Lower bounds from smaller clusters, for a negative biexciton with hole mass 1 and electron masses 10, 10 and 3

Five point charges move in continuous three-dimensional space, with H = Σ pᵢ²/2mᵢ + Σᵢ<ⱼ qᵢqⱼ/rᵢⱼ and ħ = 1. Particles 1 to 5 have charges −1, −1, −1, +1, +1 and masses 10, 10, 3, 1, 1. E is the bottom of the spectrum, at zero total momentum, with identical particles symmetric in space. Labels such as 14 name groups of particles. Bound E by splitting H.

Bounds are rounded outwards (lower ones down, upper ones up), with each ν in the sums over pairs rounded down. Gaps, and percentages of them, come from the printed numbers.

If H is split into pieces, E is at least the sum of their ground energies. An attraction −g/r with kinetic energy νk²/2, where the momentum k is conjugate to the separation, has the ground energy −g²/(2ν). An isolated pair has ν = 1/mᵢ + 1/mⱼ:
attracting pairs | g | ν | energy alone
14, 15, 24, 25 | 1 | 1.1 | −5/11
34, 35 | 1 | 4/3 | −0.375

Drop the repulsions (12, 13, 23, 45) and divide each particle's kinetic energy equally among its attractions. Rounded down, the pairs get ν₁₄ = ν₁₅ = ν₂₄ = ν₂₅ = 0.3833; ν₃₄ = ν₃₅ = 0.5, so E ≥ −½[4 × 1/0.3833 + 2 × 1/0.5] ≥ −7.2179. Better, particle 1 gives 0.5 to 14 and 0.5 to 15; 2 gives 0.5 to 24 and 0.5 to 25; 3 gives 0.5 to 34 and 0.5 to 35; 4 gives 0.37 to 14, 0.37 to 24 and 0.26 to 34; 5 gives 0.37 to 15, 0.37 to 25 and 0.26 to 35. Then ν₁₄ = ν₁₅ = ν₂₄ = ν₂₅ = 0.42; ν₃₄ = ν₃₅ = 0.4266, and E ≥ −½[4 × 1/0.42 + 2 × 1/0.4266] ≥ −7.1061.

At zero total momentum p₁ can be eliminated, and any combination Σcₙpₙ with cⱼ − cᵢ = 1 (and c₁ = 0) is conjugate to the separation of i and j. A semidefinite program picks
k₁₄ = 0.29p₂ + 0.32p₃ + p₄ + 0.2p₅, ν₁₄ = 0.586
k₁₅ = 0.29p₂ + 0.32p₃ + 0.2p₄ + p₅, ν₁₅ = 0.586
k₂₄ = −0.29p₂ + 0.03p₃ + 0.71p₄ − 0.09p₅, ν₂₄ = 0.586
k₂₅ = −0.29p₂ + 0.03p₃ − 0.09p₄ + 0.71p₅, ν₂₅ = 0.586
k₃₄ = −0.48p₃ + 0.52p₄ − 0.09p₅, ν₃₄ = 0.67
k₃₅ = −0.48p₃ − 0.09p₄ + 0.52p₅, ν₃₅ = 0.67
To three decimals, Σνk² is 0.197p₂² + 0.43p₃² + 1.096p₄² + 1.096p₅² + 0.197p₂·p₃ + 0.197p₂·p₄ + 0.197p₂·p₅ + 0.195p₃·p₄ + 0.195p₃·p₅ + 0.194p₄·p₅, and twice the kinetic energy is 0.2p₂² + 0.433p₃² + 1.1p₄² + 1.1p₅² + 0.2p₂·p₃ + 0.2p₂·p₄ + 0.2p₂·p₅ + 0.2p₃·p₄ + 0.2p₃·p₅ + 0.2p₄·p₅. Unrounded, the latter minus the former is positive semidefinite. So E ≥ −½[4 × 1/0.586 + 2 × 1/0.67] ≥ −4.9056.

A triple can also keep part of a repulsion. Each takes a positive part of the kinetic form, which fixes its three ν (rounded here, with their shares of the isolated values; the rest of each is spent in triples that lack that pair). Its energy is at least inf (hφ)/φ for its Hamiltonian h and any φ > 0 (Barta). Here log φ is a polynomial of 255 terms in compactified distances, and Bernstein expansions verify the infimum. With optimized shares:
145 (and likewise 245): potential −0.22/r₁₄ − 0.22/r₁₅ + 0.35/r₄₅, with ν₁₄ = 0.1691 (15%), ν₁₅ = 0.1691 (15%), ν₄₅ < 0.0001. Its pair 14 alone would have −0.1431, and the triple is above −0.14335.
345: potential −0.11/r₃₄ − 0.11/r₃₅ + 0.3/r₄₅, with ν₃₄ = 0.1248 (9.4%), ν₃₅ = 0.1248 (9.4%), ν₄₅ < 0.0001. Its pair 34 alone would have −0.04848, and the triple is above −0.04857.
124 (and likewise 125): potential −0.41/r₁₄ − 0.41/r₂₄ + 0.5/r₁₂, with ν₁₄ = 0.3733 (34%), ν₂₄ = 0.3733 (34%), ν₁₂ = 0.0010 (0.50%). Its pair 14 alone would have −0.2252, and the triple is above −0.22659.
134 (and likewise 135, 234, 235): potential −0.37/r₁₄ − 0.445/r₃₄ + 0.5/r₁₃, with ν₁₄ = 0.3255 (30%), ν₃₄ = 0.4708 (35%), ν₁₃ = 0.0155 (3.6%). Its pair 14 alone would have −0.2103, and the triple is above −0.21281.
So E ≥ −2 × 0.14335 − 0.04857 − 2 × 0.22659 − 4 × 0.21281 ≥ −1.6397.

From above, 300 correlated Gaussians give E ≤ −1.0064, in ball arithmetic. Relative to that energy:
pieces | E ≥ | gap | seconds
pairs, equal shares | −7.2179 | 617% | –
pairs, tuned shares | −7.1061 | 606% | –
pairs, mixed momenta | −4.9056 | 387% | 0.02
triples | −1.6397 | 63% | 70
Thus −1.6397 ≤ E ≤ −1.0064, from the row for triples. Triples close 84% of the gap that pairs leave.

The rest is uncertified. The triples' own trial energies add up to −1.6263, so up to about 2.1% of their gap comes from bounding them, and the rest from the splitting. With the repulsions dropped, the best triples would give about −4.69. In the Gaussian state the repulsion is 0.462 (12), 0.644 (13, 23) and 0.440 (45), or 40% of the pairs' gap of 3.8992. Each triple's mean in that state exceeds its bound. The last column is the loss, relative to |E|, of the best splitting without that triple and its copies.
triple | mean | excess, over all copies | loss without it
145 (×2) | −0.05733 | 0.17204 | 18%
345 | 0.05904 | 0.10761 | 4.4%
124 (×2) | −0.17293 | 0.10732 | 48%
134 (×4) | −0.15125 | 0.24624 | 90%

The relaxations' optimal ⟨1/r⟩, beside the Gaussian state's:
pairs | coupling | pairs' optimum | triples' optimum | Gaussians
12 | +1 | dropped | 0.16 | 0.462
13, 23 | +1 | dropped | 0.036 | 0.322
14, 15, 24, 25 | −1 | 1.71 | 0.65 | 0.675
34, 35 | −1 | 1.49 | 0.45 | 0.429
45 | +1 | dropped | under 0.003 | 0.440